How much do the electrons of Fm²⁵⁺ repel?

The fermium ion Fm²⁵⁺ has 75 electrons and a fixed nucleus, with H = Σᵢ(−½∇ᵢ² − 100/rᵢ) + W (continuum, nonrelativistic, atomic units), where W sums 1/rᵢⱼ over 2775 pairs. Bound ⟨W⟩ and ⟨Σ1/rᵢ⟩ in an exact ground state, of energy E.

Bounds are rounded outwards (lower ones down, upper ones up). The gap and percentages come from the printed numbers.

The Hartree–Fock determinant [Xe] 4f¹⁴ 5d⁷ ⁴F gives E ≤ −31051. So for any number t, a lower bound L on H + tW gives, in the ground state, t⟨W⟩ ≥ L − E ≥ L + 31051. Smearing the 75 electrons to Gaussians of width s lowers their repulsion, and their difference from a screening charge (charges q shaped like exp(−r²/a²)) has a positive Coulomb energy. Dropping that square gives Onsager's inequality W ≥ Σᵢu(rᵢ) − D, with u(r) = maxₛ[Σq erf(r/√(a² + s²))/r − 1/(√(2π)s)] and D = ΣΣqq′/√(π(a² + a′²)). That leaves independent electrons, whose lowest levels we add up. At t = 0, (q, a) = (3.2, 0.019), (13, 0.069), (31.9, 0.2), (26.7, 0.48) gives D ≤ 10112.04 (the unrounded sum of self-energies near 215, 977, 2030, 593 and cross terms near 656, 573, 201, 2212, 808, 1848). At a few radii, with one term for each Gaussian and the smeared electron's self-energy last, adding the terms as rounded:

r | best s | u(r) | screened charge 100 − ru
0.01 | 0.011 | 154 + 209 + 180 + 63 − 36 = 570 | 94.3
0.03 | 0.016 | 97 + 195 + 178 + 63 − 25 = 508 | 84.8
0.1 | 0.035 | 32.0 + 121.2 + 163.9 + 61.7 − 11.4 = 367.4 | 63.3
0.3 | 0.083 | 10.7 + 43.3 + 101.0 + 54.8 − 4.8 = 205.0 | 38.5
1 | 0.35 | 3.20 + 13.00 + 31.89 + 26.24 − 1.14 = 73.19 | 26.8

Lower bounds on the filled levels of −½∇² − 100/r + u are 1s² −4447.28, 2s² −810.94, 2p⁶ −789.70, 3s² −230.31, 3p⁶ −219.26, 3d¹⁰ −198.08, 4s² −79.10, 4p⁶ −73.73, 4d¹⁰ −63.52, 4f¹⁴ −49.25, 5s² −34.55, 5p⁶ −32.18, 5d⁷ −27.83, so E ≥ −21393.89 − 10112.04 ≥ −31506. That gap, 455 or 1.5% of the upper bound's size, gets divided by t, so t can't be small, while a large t distorts the atom.

The ground state's kinetic energy is |E| (virial theorem), so rescaling it gives the sharper 2|E| − t⟨W⟩ ≤ 2√(|E||L|). As |E| − √(|E||L|) grows with |E| here, 31051 may stand for |E|. The table shows both versions.

t | L | ⟨W⟩, plain | ⟨W⟩, rescaled
−1 | −43000 | ≤ 11949 | ≤ 10979
−0.95 | −42336 | ≤ 11879 | ≤ 10961
−0.7 | −39148 | ≤ 11568 | ≤ 10898
−0.5 | −36768 | ≤ 11434 | ≤ 10952
−0.3 | −34543 | ≤ 11640 | ≤ 11330
−0.2 | −33489 | ≤ 12190 | ≤ 11960
−0.1 | −32477 | ≤ 14260 | ≤ 14100
0.1 | −30579 | ≥ 4720 | ≥ 4738
0.2 | −29697 | ≥ 6770 | ≥ 6845
0.3 | −28863 | ≥ 7293 | ≥ 7426
0.5 | −27392 | ≥ 7318 | ≥ 7547
0.7 | −26231 | ≥ 6885 | ≥ 7175
1 | −24812 | ≥ 6239 | ≥ 6588

At t = −0.7, with u and D multiplied by 0.3, (q, a) = (2.6, 0.017), (10.6, 0.055), (34.1, 0.15), (27.7, 0.32) gives 0.3D ≤ 3920.55 (the unrounded sum of self-energies near 47.6, 245, 928, 287 and cross terms near 162, 199, 76.1, 766, 306, 905) and, per electron, the lower bounds 1s² −4806.58, 2s² −1094.81, 2p⁶ −1087.32, 3s² −440.17, 3p⁶ −435.82, 3d¹⁰ −427.60, 4s² −229.49, 4p⁶ −226.98, 4d¹⁰ −222.26, 4f¹⁴ −215.81, 5s² −140.13, 5p⁶ −138.69, 5d⁷ −136.04, so H + tW ≥ −35227.44 − 3920.55 ≥ −39148. Hence ⟨W⟩ ≤ 2(31051 − √(31051 × 39148))/(−0.7) ≤ 10898.

At t = 0.5, with u and D multiplied by 1.5, (q, a) = (4.3, 0.023), (17.2, 0.09), (32.1, 0.31), (14.8, 1) gives 1.5D ≤ 10867.29 (the unrounded sum of self-energies near 481, 1967, 1989, 131 and cross terms near 1348, 752, 108, 2895, 429, 768) and, per electron, the lower bounds 1s² −4283.75, 2s² −692.47, 2p⁶ −663.01, 3s² −153.42, 3p⁶ −139.51, 3d¹⁰ −112.94, 4s² −28.08, 4p⁶ −22.44, 4d¹⁰ −12.17, 5s² −2.08, 5p⁶ −0.59, 21 at the edge of the continuum −0.01, so H + tW ≥ −16524.21 − 10867.29 ≥ −27392. Hence ⟨W⟩ ≥ 2(31051 − √(31051 × 27392))/0.5 ≥ 7547.

So 7547 ≤ ⟨W⟩ ≤ 10898, around the determinant's 9792. The width is 34% of that value and 7.4 times the energy gap, and rescaling removed 19% of the plain interval. The virial theorem also gives 100⟨Σ1/rᵢ⟩ = ⟨W⟩ + 2|E|, so ⟨Σ1/rᵢ⟩ is between (7547 + 62102)/100 ≥ 696 and (10898 + 63012)/100 ≤ 740. The determinant has 2 × 99.4 + 2 × 23.7 + 6 × 23.7 + 2 × 9.4 + 6 × 9.4 + 10 × 9.3 + 2 × 4.4 + 6 × 4.3 + 10 × 4.1 + 14 × 3.9 + 2 × 2.2 + 6 × 2.1 + 7 × 2.0 ≈ 718, subshell by subshell. The ratio of repulsion to nuclear attraction, ⟨W⟩/(⟨W⟩ + 2|E|), lies between 0.106 and 0.150.